A one-dimensional cluster A₂B₂ with contact forces

The real line holds two bosons A of mass 4 and two bosons B of mass 1. H = Σpᵢ²/2mᵢ + Σgᵢⱼδ(xᵢ − xⱼ) over six pairs (ħ = 1), where g(AA) = −2, g(AB) = −1 and g(BB) = −2. Is A₂B₂ stable, and where is the bottom E of its spectrum?

Decimal bounds, including those on the margin of stability, are rounded outwards (lower ones down, upper ones up). Percentages come from the printed bounds.

A pair of reduced mass μ has the cusp exp(−κ|x|), with κ = −μg: κ(AA) = 2 × 2 = 4, κ(AB) = 1 × 4/5 = 4/5 and κ(BB) = 2 × 1/2 = 1. So A₂ is bound at −½ × 4 × 2 = −4, AB is bound at −½ × 4/5 × 1 = −2/5 and B₂ is bound at −½ × 1 × 2 = −1.

Hall–Post: the internal kinetic energy is the sum of the pairs' relative ones with weights (mᵢ + mⱼ)/10, and each weight divides that pair's energy. That gives E ≥ −4/(4/5) − 4 × (2/5)/(1/2) − 1/(1/5) = −66/5 = −13.2000.

Barta: E is at least the least Hψ/ψ of any positive ψ. The product ψ of the six cusps cancels every δ, and decays in each gap at the rate a = Σκ of the pairs spanning it. With vᵢ = −∂ᵢ ln ψ/mᵢ, the four orderings up to reflection have
ordering | a | v | Hψ/ψ = −Σ½mv² | probability
AABB | 28/5, 16/5, 13/5 | −7/5, 3/5, 3/5, 13/5 | −98/25 − 18/25 − 9/50 − 169/50 = −41/5 | 0.4718
ABAB | 28/5, 33/5, 13/5 | −7/5, −1, 1, 13/5 | −98/25 − 1/2 − 2 − 169/50 = −49/5 | 0.2288
ABBA | 28/5, 33/5, 28/5 | −7/5, −1, 1, 7/5 | −98/25 − 1/2 − 1/2 − 98/25 = −221/25 | 0.0531
BAAB | 13/5, 33/5, 13/5 | −13/5, −1, 1, 13/5 | −169/50 − 2 − 2 − 169/50 = −269/25 | 0.2463
The least value, in BAAB, proves E ≥ −269/25 = −10.7600. The probabilities go as 1/Πa, halved for ABBA and BAAB with no separate mirror image, and averaging with their unrounded values gives E ≤ −58753/6365 ≤ −9.2306.

The v need not be a gradient. Squaring ∂ᵢ + mᵢvᵢ proves E ≥ −max Σ½mv² whenever the separation speeds of two neighbours, before and after their exchange, add up to at least −2g: 4 for AA, 2 for AB and 4 for BB. The optimum rounds to this, with v reversed and negated in mirror images.
ordering | v | Σ½mv²
AABB | −1.46, 0.54, 0.86, 2.86 | 9.306
ABAB | −1.42, −0.72, 0.96, 2.52 | 9.3104
ABBA | −1.44, −1, 1, 1.44 | 9.2944
BAAB | −2.3, −1, 1, 2.3 | 9.29
In AABB, for instance, AA has 2 × 2 = 4, AB has 0.32 + 1.68 = 2 with ABAB and BB has 2 × 2 = 4. Hence E ≥ −9.3104.

For an upper bound, let the rate in a gap depend freely on the two groups that it separates: a = 5.7 for A–AB₂, 2.6 for B–A₂B, 3.4 for A₂–B₂ and 6.5 for AB–AB.
ordering | probability | v | Σ½mv² | contacts Σga
AABB | 0.4513 | −1.425, 0.575, 0.8, 2.6 | 8.423 | −11.4 − 3.4 − 5.2 = −20
ABAB | 0.2361 | −1.425, −0.8, 0.975, 2.6 | 9.663 | −5.7 − 6.5 − 2.6 = −14.8
ABBA | 0.0538 | −1.425, −0.8, 0.8, 1.425 | 8.763 | −5.7 − 13 − 5.7 = −24.4
BAAB | 0.2588 | −2.6, −0.975, 0.975, 2.6 | 10.56 | −2.6 − 13 − 2.6 = −18.2
The unrounded entries give E ≤ −9.2562, and sums of 3, 8 and 24 such functions, with identical particles told apart and then symmetrized, give −9.2681, −9.2776 and −9.2795 (1.1 s).

Against E ≤ −9.2795, relative gaps are 42% for Hall–Post, 16% for Barta and 0.24% for the unrounded v, whose bound is −9.3017 (10 ms). Uncertified, the optimum's multipliers (and the trial state) give probability 0.413 (0.430) to AABB, 0.295 (0.279) to BAAB and 0.240 (0.236) to ABAB, the trial state's three likeliest orderings, while ⟨δ⟩ is 4.27 (4.27) for AA, 1.75 (1.75) for AB and 1.53 (1.51) for BB.

The same bound on the fragments gives thresholds of at least −5.4866 for B + A₂B, −5 for A₂ + B₂, at least −2.4020 for A + AB₂ and −4/5 for AB + AB. So A₂B₂ is stable, by at least 3.7929, or about 41% of |E|.